Delsarte–Yudin and Cohn–Woo three-point bounds for 31 axes on ℝP⁶ with the Yukawa repulsion exp(−2.5r)/r

N = 31 undirected axes in ℝ⁷ act as classical particles. Two at an angle θ have the distance r = sin θ. The energy E sums exp(−2.5r)/r over all 465 pairs, and E₀ is its minimum.

Bounds are rounded outwards (lower ones down, upper ones up). The percentages that pairs and triples leave or close come from the printed bounds.

Write exp(−2.5r)/r as f(t), with t = cos²θ. The zonal polynomials of ℝP⁶ are P₁ = (7t − 1)/6, P₂ = (33t² − 18t + 1)/16, P₃ = (143t³ − 143t² + 33t − 1)/32, P₄ = (4199t⁴ − 6188t³ + 2730t² − 364t + 7)/384, … By the addition theorem, each structure factor S_k = 1 + (2/31) Σ_pairs P_k(t) is a sum of squares. For h = Σ c_k P_k,
E = 480.5 c₀ − 15.5 h(1) + Σ_pairs (f − h) + 15.5 Σ_(k≥1) c_k S_k,
so E₀ ≥ 480.5 c₀ − 15.5 h(1) if h ≤ f and c₁, c₂, … ≥ 0.

Where should h touch f? The uniform moments are ⟨t^j⟩ = 1/7, 1/21, 5/231, … If S₁ to S_m vanished, a particle's 30 partners would have Σ t^j = 31⟨t^j⟩ − 1 = 24/7, 10/21, −76/231, … up to j = m. Rule m, the Gauss or Radau quadrature for these sums, puts w partners at each root t of a polynomial. As f's derivatives are nonnegative, its Hermite interpolant there is an h ≤ f. Each has c_k ≥ 0, and proves E₀ ≥ 15.5 Σ w f. The last column is the rule's own 1 + Σ w P_(m+1)(t), which no real configuration can make negative. All entries are calculated from the unrounded t and w.
m | polynomial | t (w) | f(t) | lower bound | S_(m+1)
1 | 35t − 4 | 4/35 (30) | 0.1011 | 46.988 | −0.17
2 | t(36t − 5) | 0 (5.31), 5/36 (24.69) | 0.08208, 0.1059 | 47.2868 | 1.8
At m = 3, 99t² + 450t − 53 has a root outside (0, 1). Rule 2 has S₄ = 0.72, S₅ = 0.94, S₆ = 1.2, S₇ = 0.80, S₈ = 1.1, and nothing negative up to k = 14, so by duality those degrees add nothing.

For an explicit h of degree 2, round the nodes to 0, 0.15, 0.15 (doubled where h is tangent). Calculated unrounded and shown to 6 decimals, f's divided differences are
order 0: 0.082085, 0.108216, 0.108216
order 1: 0.174206, 0.210377
order 2: 0.24114
h = 0.082085 + 0.174206t + 0.24114t(t − 0.15)
= 0.082085 + 0.138035t + 0.24114t²
= 0.113287 + 0.231057 P₁ + 0.116916 P₂.
Here f − h = t(t − 0.15)² f⁽³⁾(ξ)/6 ≥ 0, h(1) = 0.46126 and E₀ ≥ 47.284.

Could real particles follow rule 2? Call its shells A, B. The polynomials ℓ_a = Σ ℓ_ak P_k that are 1 on shell a and 0 on the others are −0.0286 − 6.1714 P₁, 1.0286 + 6.1714 P₁. Sums of their products would be uniform averages, so a pair in shell c, at t, would carry 31 Σ ℓ_ak ℓ_bk P_k(t)/n_k − ℓ_a(1)δ_bc − ℓ_b(1)δ_ac triangles with the other sides a and b, where n_k = 1, 27 counts harmonics. The table uses the unrounded t and ℓ.
ab on c | Gram determinant (best signs) | count
AA on A | 1 | 5.137
AB on A | 0.861 | −0.823
BB on A | 0.722 | 25.509
AA on B | 0.861 | −0.177
AB on B | 0.722 | 5.491
BB on B | 0.687 | 18.194
The count is negative for AB on A and AA on B.

For three distinct particles x, y, z let u = x·y, v = x·z, p = y·z − uv and q = (1 − u²)(1 − v²). The zonal polynomials of the azimuths about x become Q₀ = 1, Q₁ = p, Q₂ = (6p² − q)/5, Q₃ = (8p³ − 3pq)/5, Q₄ = (80p⁴ − 48p²q + 3q²)/35, Q₅ = (24p⁵ − 20p³q + 3pq²)/7, … Averaged over triples, for i, j of the parity of k, M_k[i, j] = 29⟨u^i v^j Q_k⟩ + ⟨u^(i+j) (1 − u²)^k⟩ is positive semidefinite, by the same addition theorem, and the Gram determinant requires q ≥ p². A semidefinite program adds this up to total degree D, and interval arithmetic verifies its bound (D = 24 lost precision and is left out).
D | moments | nearest shells t (w) with w > 0.06, uncertified | lower bound | seconds
8 | 14 | 0 (5.2), 0.14 (23.2), 0.17 (1.6) | 47.2882 | 0.2
12 | 33 | 0.001 (1.3), 0.01 (4.7), 0.13 (7.1), 0.14 (17) | 47.2919 | 0.3
16 | 63 | 0 (4.5), 0.06 (2.6), 0.14 (22.8) | 47.2922 | 1.9
20 | 107 | 0 (4.5), 0.06 (2.6), 0.14 (22.8) | no gain | 3.6

The best of 1000 numerical descents has, numerically, 4 kinds of site (18 + 9 + 3 + 1), with t from 0.006 to 0.250. Its verified energy gives 47.2922 ≤ E₀ ≤ 47.3632. Random positions average 56.224, so the correlation energy (the amount that the upper bound saves) is 8.861. Pairs alone leave 0.86% of the correlation energy. Triples close 1.8% of that at D = 8, 6.7% at D = 12, 7.1% at D = 16 and 7.1% at D = 20, leaving 0.80%.

At D = 12 the gain over pairs (uncertified) falls to 5% without M₁, 17% without M₂ and under 1% without M₃. It stays above 95% without any one of q ≥ p², M₀, M₄ and M₅. These tests don't cover the other constraints. At D = 16, S₁ to S₄ are 0, 0.00074, 1.8, 0.71 in the relaxed optimum (where 0 means under 10⁻⁴) and 0.00048, 0.028, 1.7, 0.69 in the trial. On the trial, the certificate's slack comes from penalized triangles (31%), M₄ (21%), M₃ (20%), M₂ (19%) and smaller terms (9%). No pair's slack can exceed the gap, so interval bounds on it show that a ground state has every r ≥ 0.34.